H in a slab of width 40, m = 2: bounding the mean inverse radius from both sides by a moment bootstrap

An electron moves at distance r from a nucleus of charge 1 fixed at the origin. A hard wall confines it to −20 ≤ z ≤ 20. E is the lowest level with angular momentum 2 about the z axis. In atomic units
  H = −∇²/2 + V, with V = −1/r.
Take it as known from a trial state that E ≤ −0.0555342. The trial state's other means are not bounds, however. The task is to bound the mean inverse radius in the exact state, without a basis set.

The configurations are |z| ≤ r with −20 ≤ z ≤ 20. The lowest state is unique and has no nodes beyond those that its symmetry forces, so it is χ times a function of r and z that is even in z, where χ = (x + iy)². As ∇²χ = 0, ∇²(χf) = χΔf, where Δf = ∇²f + 2∇χ·∇f/χ. Then
  |∇r|² = 1, |∇z|² = 1, ∇r·∇z = z/r, Δr = 6/r, Δz = 0.
The quantity to bound is the mean of O = 1/r. In the trial state, which comes from a large variational calculation, this mean is about 0.1113 (computed).

Let ψ be the lowest state, ⟨X⟩ the mean of X with weight |ψ|², and g = ∇ ln(ψ/χ). For any function f, ⟨f(H − E)⟩ = 0, which after integrating by parts reads
  ⟨f|g|²/2 + f(V − E) − Δf/4⟩ = 0.
For any vector field Y, integrating by parts gives
  ⟨Y·g + div Y/2⟩ = 0,
where div includes the weight |χ|², so that div(h∇v) = ∇h·∇v + hΔv. Here Y and ∇f must stay bounded near the charges, have no jumps, and grow at most like a power, so that no boundary term is left. The bootstrap keeps a few of these identities, forgets that they come from a wave function, and allows any probability distribution of the configuration and of g that satisfies them. The bound is the most extreme mean of any allowed distribution. An identity that this distribution already satisfies can't improve it alone. One that it violates may not either, if other distributions tie with it. To prove a bound, add the identities with multipliers, so that f and Y become sums. Completing the square in g gives
  ⟨f(V − E) − Δf/4 + div Y/2 − |Y|²/(2f)⟩ ≤ 0, provided that f ≥ 0.
As f ≥ 0, this stays true with E raised to −0.0555342. Call the function in these brackets U. Then if O + U ≥ C everywhere, ⟨O⟩ ≥ C, and if O − U ≤ C everywhere, ⟨O⟩ ≤ C. “Proved” means that this was verified rigorously for all configurations by Bernstein subdivision. Proved bounds are rounded outwards. Limits are for ε → 0⁺, and a vanishing probability can still add to a mean that is large there. The distributions are rounded, so they meet even the kept identities only to within about 3% of their terms.

Each round scans a list of 16 simple identities for single additions, taking each f with its matching Y. It also looks for groups, by adding all the identities up to some degree and, if they gain, dropping the least useful in turn. It sets aside additions that gain too little, are numerically doubtful, or would bring more than 6 new identities or 14 in all. Of the rest it keeps the one with the largest estimate of ln(old gap/new gap)/(n + 1), even if another has a better bound. Here n is the number of identities added, and the gap is to the trial state's mean of O. Any other additions shown are picked afterwards, and only if their bounds are worse and don't nearly tie. The tests on the distributions also come afterwards, and play no part in the choice.

First the lower bound. Start with (1) and (2):
  (1) f = 1: ⟨|g|²⟩/2 − ⟨1/r⟩ − E = 0.
  (2) Y = ∇r: ⟨∇r·g⟩ + 3⟨1/r⟩ = 0.
With f = 61 and Y = 20∇r, ⟨O⟩ ≥ 0.1088 is proved.
The allowed distribution with the smallest ⟨O⟩ is about this one (computed), which no wave function has:
  probability 1 at r = 20, z = 0 (at 90° to +z), with g = −0.328∇r
  probability 0.059ε at r = ε, z = 0 (at the origin, at 90° to +z), with g = −0.328∇r

Round 1. Some of the candidate identities, tested on this distribution with E = −0.0555342:
  (3) f = r: ⟨r|g|²⟩/2 − 3⟨1/r⟩/2 − 1 − E⟨r⟩ = 0.
    Here the left side is 1.08 − 0.16 − 1.00 + 1.11 ≈ 1.03.
  (4) Y = r∇r: ⟨r∇r·g⟩ + 7/2 = 0.
    Here the left side is −6.56 + 3.50 ≈ −3.06.
  (5) Y = z²∇r: ⟨z²∇r·g⟩ + 4⟨z²/r⟩ = 0.
    Here the left side is 0 + 0 ≈ 0.00.
  (6) Y = z∇z: ⟨z∇z·g⟩ + 1/2 = 0.
    Here the left side is 0 + 0.500 ≈ 0.500.
Adding identities to those kept so far would give (computed):
  (3) and (4): ⟨O⟩ ≥ 0.11096
  (5): no gain (meaning under about 1% of what is left to gain)
  (6): no gain
Keep (3) and (4). Leaving one of them out would give, for example (computed):
  (3) alone: no gain
With f = 0.0007 + 0.66013r and Y = (0.22r − 0.003)∇r, ⟨O⟩ ≥ 0.11095 is proved.
One more round was tried, but did not end in a better proved bound.

Now the upper bound. Start with (1) and (2).
With f = 59 and Y = 20∇r, ⟨O⟩ ≤ 0.11332 is proved.
The allowed distribution with the largest ⟨O⟩ is about this one (computed), which no wave function has:
  probability 1 at r = 20, z = 0 (at 90° to +z), with g = −0.339∇r
  probability 0.063ε at r = ε, z = 0 (at the origin, at 90° to +z), with g = −0.339∇r

Round 1. Some of the candidate identities, tested on this distribution with E = −0.0555342:
  (3) as above.
    Here the left side is 1.15 − 0.17 − 1.00 + 1.11 ≈ 1.09.
  (4) as above.
    Here the left side is −6.78 + 3.50 ≈ −3.28.
  (7) f = r²: ⟨r²|g|²⟩/2 − 7/2 − ⟨r⟩ − E⟨r²⟩ = 0.
    Here the left side is 23.0 − 3.5 − 20.0 + 22.2 ≈ 21.7.
  (6) as above.
    Here the left side is 0 + 0.500 ≈ 0.500.
  (8) Y = r²∇r: ⟨r²∇r·g⟩ + 4⟨r⟩ = 0.
    Here the left side is −136 + 80 ≈ −56.
Adding identities to those kept so far would give (computed):
  (3) and (4): no gain
  (6): no gain
  (3), (4), (7) and (8): ⟨O⟩ ≤ 0.11157
Keep (3), (4), (7) and (8). Leaving one of them out would give, for example (computed):
  (3), (4) and (7) alone: ⟨O⟩ ≤ 0.11315
  (3), (7) and (8) alone: no gain
With f = 23.9568 − 0.8379r + 0.00907r² and Y = (7.9 − 0.27r + 0.003r²)∇r, ⟨O⟩ ≤ 0.11159 is proved.
The allowed distribution with the largest ⟨O⟩ is about this one (computed), which no wave function has:
  probability 0.989 at r = 10, z = 0 (at 90° to +z), with g = −0.334∇r
  probability 0.011 at r = 44, z = 20 (at the wall, at 63° to +z), with g = −0.393∇r
  probability 0.013ε at r = ε, z = 0 (at the origin, at 90° to +z), with g = −0.33∇r

Round 2. Some of the candidate identities, tested on this distribution with E = −0.0555342:
  (6) as above.
    Here the left side is −0.039 + 0.500 ≈ 0.461.
  (9) f = rz²: ⟨rz²|g|²⟩/2 − ⟨r⟩/2 − 5⟨z²/r⟩/2 − ⟨z²⟩ − E⟨rz²⟩ = 0.
    Here the left side is 15.0 − 5.2 − 0.3 − 4.4 + 10.8 ≈ 15.9.
  (10) Y = rz²∇r: ⟨rz²∇r·g⟩ + 9⟨z²⟩/2 = 0.
    Here the left side is −76.1 + 19.8 ≈ −56.3.
  (11) f = r³: ⟨r³|g|²⟩/2 − 6⟨r⟩ − ⟨r²⟩ − E⟨r³⟩ = 0.
    Here the left side is 128 − 62 − 120 + 107 ≈ 53.
  (12) Y = r³∇r: ⟨r³∇r·g⟩ + 9⟨r²⟩/2 = 0.
    Here the left side is −699 + 541 ≈ −158.
Adding identities to those kept so far would give (computed):
  (6): no gain
  (9) and (10): no gain
  (11) and (12): ⟨O⟩ ≤ 0.111450
Keep (11) and (12). Leaving one of them out would give, for example (computed):
  (11) alone: ⟨O⟩ ≤ 0.111468
With f = 19.8124 − 0.6797r − 0.00273r² + 0.00022r³ and Y = (6.6 − 0.23r − 0.0005r² + 0.00007r³)∇r, ⟨O⟩ ≤ 0.111453 is proved.
One more round was tried, but did not end in a better proved bound.

Together, 0.11095 ≤ ⟨O⟩ ≤ 0.111453.